Free energy of a spin-1/2 Heisenberg cluster on a sawtooth ring of 5 triangles

Quantum spins a, b, c, d, e, f, g, h, i, j of size 1/2 have H = ΣJ S·S′ = a·b + a·j + b·c + c·d + d·e + e·f + f·g + g·h + h·i + i·j − 2 (a·c + a·i + c·e + e·g + g·i). With ħ and Boltzmann's constant 1, bound F = −T ln Z at T = 1.

Bounds are rounded outwards (lower ones down, upper ones up), and the gaps between them come from the printed numbers.

There are 2¹⁰ = 1024 states. With X = S(S + 1) = 3/4, the means mₙ of Hⁿ over them are m₁ = 0, m₂ = ΣJ²XX′/3 = (10×(3/4)² + 5×4×(3/4)²)/3 = 45/8 and, with five triangles, abc, aij, cde, efg and ghi, m₃ = (2/3)ΣΠ(JX) − ΣJ³XX′/6 = (2/3)(−5×27/32) − (−135/8)/6 = 0. Exact integer traces give the next ones as 615/8, −1845/64, 183705/128, −896805/512.

Adding angular momenta, b·(a + c) ≥ −1, −2 c·(a + e) ≥ −1, −2 i·(a + g) ≥ −1, j·(a + i) ≥ −1, d·(c + e) ≥ −1, f·(e + g) ≥ −1, −2 e·g ≥ −1/2 and h·(g + i) ≥ −1, so H ≥ −15/2. Likewise b·(a + c) ≤ 1/2, −2 c·(a + e) ≤ 2, −2 i·(a + g) ≤ 2, j·(a + i) ≤ 1/2, d·(c + e) ≤ 1/2, f·(e + g) ≤ 1/2, −2 e·g ≤ 3/2 and h·(g + i) ≤ 1/2, so H ≤ 8.

Z/1024 is the mean over the spectrum of φ(x) = exp(−x), whose derivatives alternate in sign. A Gauss, Radau or Lobatto rule replaces the spectrum by a few weighted nodes with the same first K moments. It fixes none, one or both of those two ends as nodes, and the others are the roots of an orthogonal polynomial. By Hermite's remainder it overestimates Z if it has a node at −15/2, and otherwise underestimates it.
K = 2: Radau gives (1/11) φ(−15/2) + (10/11) φ(3/4) ≈ 164.4 + 0.4, so F ≥ −12.037.
   Radau gives (512/557) φ(−45/64) + (45/557) φ(8) ≈ 1.857 + 3×10⁻⁵, so F ≤ −7.550.
K = 3: Lobatto gives (467/9052) φ(−15/2) + 0.9059 φ(3/58) + 0.04251 φ(8) ≈ 93.28 + 0.86 + 1×10⁻⁵, so F ≥ −11.477.
   Gauss, from the roots of 8x² − 45, gives 0.5000 φ(−3√10/4) + 0.5000 φ(3√10/4) ≈ 5.358 + 0.047, so F ≤ −8.618.
K = 4: Radau, from the roots of 324x² − 386x − 1533, gives 0.0147802 φ(−15/2) + 0.598145 φ(−1.65961) + 0.3871 φ(2.851) ≈ 26.7232 + 3.1446 + 0.0224, so F ≥ −10.330.
   Radau, from the roots of 1401x² + 1544x − 6795, gives 0.39441 φ(−2.8212) + 0.59419 φ(1.7192) + 0.01140 φ(8) ≈ 6.625 + 0.106 + 4×10⁻⁶, so F ≤ −8.838.
K = 5: Lobatto, from the roots of 1172x² − 242x − 5605, gives 0.009616 φ(−15/2) + 0.5096 φ(−2.086) + 0.4750 φ(2.293) + 0.005781 φ(8) ≈ 17.39 + 4.10 + 0.05 + 2×10⁻⁶, so F ≥ −10.002.
   Gauss, from the roots of 4632x³ + 2952x² − 63304x − 16605, gives 0.17389 φ(−3.9033) + 0.59005 φ(−0.26044) + 0.2361 φ(3.526) ≈ 8.619 + 0.766 + 0.007, so F ≤ −9.171.
K = 6: Radau, from the roots of x³ − 0.79015x² − 11.966x + 3.1691, gives 0.003416 φ(−15/2) + 0.2593 φ(−3.225) + 0.5457 φ(0.2618) + 0.1916 φ(3.753) ≈ 6.18 + 6.52 + 0.42 + 0.004, so F ≥ −9.506.
   Radau, from the roots of x³ + 1.711667x² − 12.48264x − 8.795614, gives 0.133806 φ(−4.18988) + 0.5696 φ(−0.6674) + 0.2950 φ(3.146) + 0.001623 φ(8) ≈ 8.833 + 1.110 + 0.013 + 5×10⁻⁷, so F ≤ −9.229.

Twenty traces took 0.9 s. Gaps are relative to −T ln 1024 − F, which is 2.40 at the last row's midpoint, and some odd K are skipped.
K | F ≥ | F ≤ | gap
6 | −9.506 | −9.229 | 12%
7 | −9.431 | −9.308 | 5.1%
8 | −9.348 | −9.318 | 1.3%
9 | −9.340 | −9.329 | 0.46%
10 | −9.3324 | −9.3302 | 0.092%
12 | −9.33131 | −9.33120 | 0.0046%
14 | −9.3312594 | −9.3312555 | 0.00016%
15 | −9.33125806 | −9.33125722 | 3.5×10⁻⁵%
For the lower bound at K = 6, the bond-by-bond floor −10 gives −9.885, and the floor −6.64 from a certified diagonalization gives −9.429.

The susceptibility has χT = tr M²e^(−H/T)/Z, with M = ΣSᶻ. The same rules bound that trace, on the spectrum weighted by M², and it is divided by the opposite bound on Z. The mean of M² over all states is ΣX/3 = 5/2, that of M²H is (2/9)ΣJXX′ = 0, and higher powers of H give 185/16, 75/32, 4215/32, 4675/128. With K = 12:
T | F ≥ | F ≤ | χT ≥ | χT ≤
4 | −28.419 | −28.418 | 2.419 | 2.420
2 | −15.198 | −15.197 | 2.196 | 2.197
1 | −9.332 | −9.331 | 1.572 | 1.573
1/2 | −7.27 | −7.23 | 0.67 | 0.76
1/4 | −7.05 | −6.63 | 0.04 | 2.41